Ground-state bootstrap of two planar rotors with cosine coupling

The angles φⱼ have period 2π, and nⱼ = −i ∂/∂φⱼ has no cut-off. H = 0.5n₁² + n₂² + V, with
  V = −2 cos φ₁ − 2 cos φ₂ + 2 cos(φ₁ + φ₂) − 4 cos 3φ₁ − 4 cos 3φ₂.
Bound the ground energy E₀ on both sides.

Bounds are rounded outwards (lower ones down, upper ones up). Gaps and growth factors come from the printed numbers.

The ground state is invariant under (φ₁, φ₂) → (−φ₁, −φ₂). For an angle θ, write i[H, θ] = 2κm with [θ, m] = i, and V′ = i[m, V]. The stationarity of m sin tθ is the recursion 2κt⟨m cos tθ m⟩ = ⟨V′ sin tθ⟩ − ½κt³⟨cos tθ⟩. For instance, at t = 1:
  θ = 3φ₁: κ = 4.5, m = (1/3)n₁, V′ = (2 sin φ₁ − 2 sin(φ₁ + φ₂) + 12 sin 3φ₁)/3
    ⟨m cos θ m⟩ = (24 + 4⟨cos 2φ₁⟩ − 27⟨cos 3φ₁⟩ − 4⟨cos(2φ₁ − φ₂)⟩ − 4⟨cos 4φ₁⟩ + 4⟨cos(4φ₁ + φ₂)⟩ − 24⟨cos 6φ₁⟩)/108
  θ = φ₁ + φ₂: κ = 1.5, m = (n₁ + 2n₂)/3, V′ = (2 sin φ₁ + 4 sin φ₂ − 6 sin(φ₁ + φ₂) + 12 sin 3φ₁ + 24 sin 3φ₂)/3
    ⟨m cos θ m⟩ = (−12 + 8⟨cos φ₁⟩ + 4⟨cos φ₂⟩ − 9⟨cos(φ₁ + φ₂)⟩ − 4⟨cos(2φ₁ + φ₂)⟩ + 24⟨cos(2φ₁ − φ₂)⟩ − 8⟨cos(φ₁ + 2φ₂)⟩ + 48⟨cos(φ₁ − 2φ₂)⟩ + 12⟨cos(2φ₁ + 2φ₂)⟩ − 24⟨cos(4φ₁ + φ₂)⟩ − 48⟨cos(φ₁ + 4φ₂)⟩)/36
  θ = φ₁: κ = 0.5, m = n₁, V′ = 2 sin φ₁ − 2 sin(φ₁ + φ₂) + 12 sin 3φ₁
    ⟨m cos θ m⟩ = 1 − 0.25⟨cos φ₁⟩ − ⟨cos φ₂⟩ + 5⟨cos 2φ₁⟩ + ⟨cos(2φ₁ + φ₂)⟩ − 6⟨cos 4φ₁⟩

For a real periodic F, H is the local energy ε = (H exp F)/exp F plus a positive form in the operators ∂ⱼ − ∂ⱼF. Take
  F = 0.3 cos φ₁ + 0.2 cos φ₂ − 0.2 cos(φ₁ + φ₂) + 0.5 cos 3φ₁ + 0.3 cos 3φ₂
  ∂₁F = −0.3 sin φ₁ + 0.2 sin(φ₁ + φ₂) − 1.5 sin 3φ₁
  ∂₂F = −0.2 sin φ₂ + 0.2 sin(φ₁ + φ₂) − 0.9 sin 3φ₂
  ε = −1.04 − 1.81 cos φ₁ − 1.77 cos φ₂ − 0.2025 cos 2φ₁ + 1.7 cos(φ₁ + φ₂) − 0.16 cos 2φ₂ − 1.75 cos 3φ₁ − 0.03 cos(2φ₁ + φ₂) + 0.15 cos(2φ₁ − φ₂) − 0.04 cos(φ₁ + 2φ₂) + 0.18 cos(φ₁ − 2φ₂) − 1.3 cos 3φ₂ + 0.225 cos 4φ₁ + 0.03 cos(2φ₁ + 2φ₂) + 0.18 cos 4φ₂ − 0.15 cos(4φ₁ + φ₂) − 0.18 cos(φ₁ + 4φ₂) + 0.5625 cos 6φ₁ + 0.405 cos 6φ₂
A sum of squares proves ε ≥ −5.2, so E₀ ≥ −5.2.

At level L, an operator O combines products of up to L of V's exponentials, and of up to L − 1 with one nⱼ. Every state has ⟨O†O⟩ ≥ 0, and the ground state is stationary and has ⟨O†[H, O]⟩ ≥ 0 too. The least and greatest ⟨H⟩ that they allow bound E₀, by exactly checked semidefinite duals. The gap is from the lower bound to the best trial energy, relative to the energy gained from V, −E₀ ≈ 4.08.

L | operators | lower, from ⟨O†O⟩ alone | lower | upper | gap | seconds
1 | 13 | −5.39 | −4.93 | none | 0.21 | 0.1
2 | 73 | −4.136 | −4.0887 | 0.49 | 0.0011 | 7

Trial states give E₀ ≤ −4.049 (a product state) and E₀ ≤ −4.0843 (all |nⱼ| ≤ 15). With constraints left out at level 2:

restriction | lower | distance from the best trial energy grows by
no exponential multiplies an nⱼ | −4.180 | ×22
only multiples of one term's angle | −4.125 | ×9.3
⟨O†[H, O]⟩ ≥ 0 only at level 1, stationarity kept | −4.121 | ×8.3
no product of two exponentials | −4.29 | ×47
no new operator uses φ₂ | −4.101 | ×3.8

The constraints bound other means too. The last two columns are uncertified.

mean of | certified at level 2, with ⟨H⟩ ≤ the trial energy | an optimum of ⟨O†O⟩ ≥ 0 at level 1 | product state
cos(φ₁ + φ₂) | [−0.03, 0.22] | −0.41 | 0.17
cos φ₁ | [0.849, 0.943] | 0.47 | 0.95
cos φ₂ | [0.03, 0.30] | 0.31 | 0.18
cos 3φ₁ | [0.612, 0.628] | 0.65 | 0.63
cos 3φ₂ | [0.375, 0.404] | 0.52 | 0.39
n₁² | [2.25, 2.40] | 1.64 | 2.41
n₁n₂ | [−0.029, 0.006] | 0.029 | 0 within 10⁻⁴
n₂² | [0.69, 0.83] | 0.84 | 0.73

The harmonic approximation min V + ½Σω, with min V ≈ −10.039 and ω ≈ 6.22, 8.50, gives −2.679, which is provably too high.